Bottom of the lowest band, from local energies, in a hexagonal lattice with space group P3̄

A particle in the infinite continuum has H = −∇² + V, where

V = −0.2 C₁ − 0.1 C₂
C₁ = cos(x + z) + cos(y − z) + cos(x − y − z)
C₂ = cos(2x − y + z) + cos(x − 2y − z) + cos(x + y − z)

The coordinates are the phases bᵢ·r of the cell's reciprocal basis, so ∇² = ∂x² + ∂x∂y + ∂y² + 0.25∂z², with energies in units of ħ²b₁²/2m. Reciprocal vectors G = (h, j, l) have integer entries, and |G|² = h² + hj + j² + 0.25l². Bound the least energy E₀, which is measured from V's mean.

Bounds and percentage ranges are rounded outwards (lower limits down, upper ones up). Percentages come from the printed numbers.

Term by term, V ≥ v = −(0.2×3 + 0.1×3) = −0.9. To improve on E₀ ≥ −0.9, write H = (∇ + ∇S)†·(∇ + ∇S) + ε, with S real and periodic. Here ε = V + ∇²S − |∇S|² is the local energy of exp(−S). The first term is nonnegative and annihilates exp(−S), so min ε ≤ E₀ ≤ max ε (Barta).

Build S from C₁ and C₂. Each symmetrized wave C below has −∇²C = tC, so its coefficient in ∇Cᵢ·∇Cⱼ is that in CᵢCⱼ times (tᵢ + tⱼ − t)/2.

wave | t | size at most
C₁ | 1.25 | 3
C₂ | 3.25 | 3
C₃ = cos x + cos y + cos(x − y) | 1 | 3
C₄ = cos(x + 2z) + cos(y − 2z) + cos(x − y − 2z) | 2 | 3
C₅ = cos(x − 2z) + cos(y + 2z) + cos(x − y + 2z) | 2 | 3
C₆ = cos(2x − y) + cos(x − 2y) + cos(x + y) | 3 | 3
C₇ = cos 2x + cos 2y + cos(2x − 2y) | 4 | 3
C₈ = cos(2x − y − 2z) + cos(x − 2y + 2z) + cos(x + y + 2z) | 4 | 3
C₉ = cos(2x + 2z) + cos(2y − 2z) + cos(2x − 2y − 2z) | 5 | 3
C₁₀ = cos(2x − 2z) + cos(2y + 2z) + cos(2x − 2y + 2z) | 5 | 3
C₁₁ = cos(3x − 2y) + cos(2x + y) + cos(x − 3y) | 7 | 3
C₁₂ = cos(3x − y + 2z) + cos(2x − 3y − 2z) + cos(x + 2y − 2z) | 8 | 3
C₁₃ = cos 3x + cos 3y + cos(3x − 3y) | 9 | 3
C₁₄ = cos(4x − 2y + 2z) + cos(2x − 4y − 2z) + cos(2x + 2y − 2z) | 13 | 3

C₁² = 3/2 + C₅ + C₆ + (1/2) C₉, so |∇C₁|² = 15/8 + (1/4) C₅ − (1/4) C₆ − (5/8) C₉
C₁C₂ = (1/2) C₃ + (1/2) C₄ + (1/2) C₇ + (1/2) C₁₀ + (1/2) C₁₁ + (1/2) C₁₂, so ∇C₁·∇C₂ = (7/8) C₃ + (5/8) C₄ + (1/8) C₇ − (1/8) C₁₀ − (5/8) C₁₁ − (7/8) C₁₂
C₂² = 3/2 + C₈ + C₁₃ + (1/2) C₁₄, so |∇C₂|² = 39/8 + (5/4) C₈ − (5/4) C₁₃ − (13/8) C₁₄

For S = s₁C₁ + s₂C₂, ε has mean −1.875 s₁² − 4.875 s₂², and its terms include C₁ times −0.2 − 1.25 s₁ and C₂ times −0.1 − 3.25 s₂.

The coefficients −0.16 and −2/65 would make ∇²S cancel V. Tuned for a term-by-term estimate, S = −0.16 C₁ − 0.031 C₂ gives
ε = −0.052684875 + 0.00075 C₂ − 0.00868 C₃ − 0.0062 C₄ − 0.0064 C₅ + 0.0064 C₆ − 0.00124 C₇ − 0.00120125 C₈ + 0.016 C₉ + 0.00124 C₁₀ + 0.0062 C₁₁ + 0.00868 C₁₂ + 0.00120125 C₁₃ + 0.001561625 C₁₄.
The waves add up to at most 0.19727 in size, so E₀ ≥ −0.2500.

Tuned for the true minimum, S = −0.15 C₁ − 0.026 C₂ gives
ε = −0.045483 − 0.0125 C₁ − 0.0155 C₂ − 0.006825 C₃ − 0.004875 C₄ − 0.005625 C₅ + 0.005625 C₆ − 0.000975 C₇ − 0.000845 C₈ + 0.0140625 C₉ + 0.000975 C₁₀ + 0.004875 C₁₁ + 0.006825 C₁₂ + 0.000845 C₁₃ + 0.0010985 C₁₄.
Subdivision proves −0.1312 ≤ ε ≤ 0.085 everywhere.

Since min ε is concave in S, it can be maximized numerically, and then proved by subdivision. The listed waves join S in order of their terms' sizes in the last ε above. The shortfall is measured from the upper end of −0.05240 ≤ E₀ ≤ −0.05239, which Ritz's method and a Schur complement give in 446 fully symmetric functions (the ground state is positive, so it has that symmetry).

waves in S | rounded coefficients of C₁, C₂ | E₀ ≥ | relative shortfall | time
C₁ and C₂ | −0.15, −0.027 | −0.1288 | 146% | 46 ms
+ C₃, C₉ | −0.15, −0.029 | −0.1014 | 94% | 93 ms
+ C₅, C₆, C₁₂ | −0.16, −0.030 | −0.0806 | 54% | 0.3 s
+ C₄, C₇, C₈, C₁₀, C₁₁, C₁₃, C₁₄ | −0.16, −0.030 | −0.0636 | 21% | 2.3 s
+ 14 more from the previous row's ε | −0.16, −0.030 | −0.0552 | 5.4% | 1.0 s

Add one wave to C₁ and C₂ and optimize again, for six of the twelve others. C₃ with a rounded coefficient of −0.012 gives E₀ ≥ −0.1250 (removing 5.0% of the shortfall), C₄ with −0.0058 gives −0.1239 (6.4%), C₅ with −0.0054 gives −0.1172 (15%), C₆ with 0.0041 gives −0.1257 (4.1%), C₉ with 0.0041 gives −0.1112 (23%) and C₁₂ with 0.0010 gives −0.1195 (12%).

Second-order perturbation theory gives −0.2²×(3/2)/1.25 − 0.1²×(3/2)/3.25 ≈ −0.05262, which is provably too low, by 0.41% to 0.44% of |E₀|.